Ising model on the Cairo pentagonal lattice, with J₁, J₂, J₄ and J₅

The infinite Cairo pentagonal lattice has sites (0,0), (4,4) of type A and (1,−3), (−3,−1), (3,1), (−1,3) of type B, repeated with periods (8,0) and (0,8), with metric R² = x² + y². Each site has a spin σ = ±1, and H = Σ J σᵢσⱼ, counting each pair once, with couplings labelled by symmetry class.

class | R² | example | pairs per site
1 | 8 | (5,−1) to (3,1), B–B | 1/3
2 | 10 | (0,0) to (3,1), A–B | 4/3
4 | 26 | (0,0) to (1,5), A–B | 4/3
5 | 32 | (0,0) to (4,4), A–A | 2/3

Bound the ground-state energy per site, E₀, for (J₁, J₂, J₄, J₅) = (−3, 1, −2, 1), (4, −1, 2, 2), (3, 1, 1, 1), (1, 1, 1, 1) and (3, −2, −1, 1).

With spatial averages C = ⟨σᵢσⱼ⟩, the energy per site is E = (1/3)J₁C₁ + (4/3)J₂C₂ + (4/3)J₄C₄ + (2/3)J₅C₅. An inequality that holds in every state of a small cluster can be averaged over all the cluster's symmetry images. That makes it a linear constraint on these moments in any configuration, periodic or not. Below, a, b, c, … are the values on a cluster's sites, in order, and brackets give the classes of their pairs. Each step adds a constraint that the last optimum violates, and minimizes E again. The steps were picked from a wider search, with the final certificate known.

For (−3, 1, −2, 1), E = −C₁ + (4/3)C₂ − (8/3)C₄ + (2/3)C₅. Term by term, E ≥ −17/3 at the moments (C₁, C₂, C₄, C₅) = (1, −1, 1, −1).
On the triangle a (5,−1), b (0,0), c (3,1) [ac in class 1; bc in 2; ab in 4], ⟨(b+c−a)²⟩ = 3 − 2C₁ + 2C₂ − 2C₄ ≥ 1, as the sum is odd, so L₁ = 1 − C₁ + C₂ − C₄ ≥ 0. It was −2 at the last optimum; now linear programming gives E ≥ −11/3 at (−1, −1, 1, −1).
On the triangle a (5,−1), b (0,0), c (4,4) [ab, ac in 4; bc in 5], (b+c−a)² ≥ 1 gives L₂ = 1 − 2C₄ + C₅ ≥ 0. It was −2; now E ≥ −7/3 at (−1, −1, 1, 1).
On (4,−4), (0,0), (3,1) [bc in 2; ac in 4; ab in 5], (b+c−a)² ≥ 1 gives L₃ = 1 + C₂ − C₄ − C₅ ≥ 0. It was −2; now E ≥ −19/9 at (−1/3, −1, 1/3, −1/3).
On (0,0), (3,1), (4,4) [ab, bc in 2; ac in 5], (a+b+c)² ≥ 1 gives L₄ = 1 + 2C₂ + C₅ ≥ 0. It was −4/3; now E ≥ −2 at (0, −1/2, 1/2, 0).
The certificate is E + 2 = L₁ + (3/4)L₂ + (1/6)L₃ + (1/12)L₄, in which no term is negative. From above, a search of periodic cells suggests σ = +1 only where x + y ≡ 0, 6, 10 mod 16 (12-site cell). Per cell 2 of 4, 12 of 16, 4 of 16 and 4 of 8 pairs are antiparallel, which matches the optimum, so E₀ = −2.
Relative to the ordering energy (a uniformly random configuration’s energy minus this one’s), 2, the gap went 183%, 83%, 17%, 5.6%, 0, and dropping one constraint reopens it to 50% (L₁), 67% (L₂), 17% (L₃) or 5.6% (L₄). For general couplings the multipliers are −J₁/3 on L₁, (J₁ − 2J₂ − 6J₄ + 2J₅)/12 on L₂, (J₁ + 2J₂ − 2J₄ − 2J₅)/6 on L₃ and (J₁ + 6J₂ + 2J₄ + 2J₅)/12 on L₄. Varying J₅ alone, the proof holds for 1/2 ≤ J₅ ≤ 3/2. Below 1/2 the structure is beaten by σ = +1 everywhere, with moments (1, 1, 1, 1). Above 3/2 it is beaten by σ = +1 only where x ≡ 0 mod 8 (6-site cell), with moments (1, 0, 0, −1).

For (4, −1, 2, 2), E = (4/3)C₁ − (4/3)C₂ + (8/3)C₄ + (4/3)C₅. With L₁ to L₄, E ≥ −20/3 at (−1, 1, −1, −1).
On the sites of L₂, (a+b+c)² ≥ 1 gives L₅ = 1 + 2C₄ + C₅ ≥ 0. It was −2; now E ≥ −4 at (−1, 1, −1, 1).
On the sites of L₃, (a−b+c)² ≥ 1 gives L₆ = 1 − C₂ + C₄ − C₅ ≥ 0. It was −2, but (−1, 1, −1/3, −1/3) still reaches −4.
On the sites of L₁, (a−b+c)² ≥ 1 gives L₇ = 1 + C₁ − C₂ − C₄ ≥ 0. It was −2/3; now E ≥ −10/3 at (−1, 1/2, −1/2, 0).
The certificate is E + 10/3 = (5/3)L₅ + (1/3)L₆ + L₇ + (1/3)(1 + C₁). Take σ = −1 only at (−3,−1), (3,1), (7,3), (4,4), (1,5), with periods (8,8), (8,−8) (12-site cell). Per cell 4 of 4, 4 of 16, 12 of 16 and 4 of 8 pairs are antiparallel, which matches the optimum, so E₀ = −10/3.
Relative to the ordering energy, 10/3, the gap went 100%, 20%, 20%, 0, and dropping one constraint reopens it to 100% (L₅), 20% (L₆) or 20% (L₇). In this structure (0,8) and (0,0) and their periodic copies can each change at no cost, and no two share a term, so the residual entropy is at least (1/6) ln 2 per site.

For (3, 1, 1, 1), E = C₁ + (4/3)C₂ + (4/3)C₄ + (2/3)C₅. With L₁ to L₇, E ≥ −3 at (−1, −1, −1, 1).
On the sites of L₁, (a+b+c)² ≥ 1 gives L₈ = 1 + C₁ + C₂ + C₄ ≥ 0. It was −2; now E ≥ −5/3 at (−1, 0, 0, −1).
The certificate is E + 5/3 = (1/6)L₄ + (1/6)L₅ + L₈ + (1/3)(1 + C₅). Take σ = −1 only where x ≡ 0, 1, 5 mod 8 (6-site cell). Per cell 2 of 2, 4 of 8, 4 of 8 and 4 of 4 pairs are antiparallel, which matches the optimum, so E₀ = −5/3.
Relative to the ordering energy, 5/3, the gap went 80%, 0, and dropping one constraint reopens it to 20% (L₄), 20% (L₅) or 80% (L₈). As C₄ = (1/2)L₅ − (1/2)(1 + C₅), any configuration within ε of E₀ has −(3/2)ε ≤ C₄ ≤ 3ε.

For (1, 1, 1, 1), E = (1/3)C₁ + (4/3)C₂ + (4/3)C₄ + (2/3)C₅. With L₁ to L₈, E ≥ −5/3 at (1, −1, −1, 1).
The certificate is E + 5/3 = (1/2)L₄ + (1/6)L₅ + (1/3)L₈ + (2/3)(1 + C₄). Take σ = −1 on type A and σ = +1 on type B. Per cell 0 of 2, 8 of 8, 8 of 8 and 0 of 4 pairs are antiparallel, which matches the optimum, so E₀ = −5/3.
Relative to the ordering energy, 5/3, dropping one constraint reopens the gap to 20% (L₄), 20% (L₅) or 40% (L₈). For general couplings the multipliers are (4J₂ − J₁)/6 on L₄, (J₁ − 4J₂ + 4J₅)/6 on L₅, J₁/3 on L₈ and (4J₂ + 4J₄ − 2J₁ − 4J₅)/3 on (1 + C₄). Varying J₅ alone, the proof holds for 3/4 ≤ J₅ ≤ 3/2. Above 3/2 the structure is beaten by σ = −1 only where x ≡ 0, 1, 5 mod 8 (6-site cell), with moments (−1, 0, 0, −1).

For (3, −2, −1, 1), E = C₁ − (8/3)C₂ − (4/3)C₄ + (2/3)C₅. With L₁ to L₈, E ≥ −10/3 at (0, 1, 0, −1).
On the sites of L₄, (a−b+c)² ≥ 1 gives L₉ = 1 − 2C₂ + C₅ ≥ 0. It was −2; now E ≥ −7/3 at (1, 1, 1, 1).
The certificate is E + 7/3 = (1/6)L₂ + L₇ + (1/2)L₉ + (2/3)(1 − C₂). Take σ = +1 everywhere. Per cell 0 of 2, 0 of 8, 0 of 8 and 0 of 4 pairs are antiparallel, which matches the optimum, so E₀ = −7/3.
Relative to the ordering energy, 7/3, the gap went 43%, 0, and dropping one constraint reopens it to 86% (L₇) or 43% (L₉). Dropping just L₂ costs nothing. As C₁ = 1 − (1/2)L₂ + L₇ + (1/2)L₉ − 2(1 − C₂), and C₁ ≤ 1 always, any configuration within ε of E₀ has 1 − 3ε ≤ C₁ ≤ 1.

The searches whose results were kept took 0.3 s.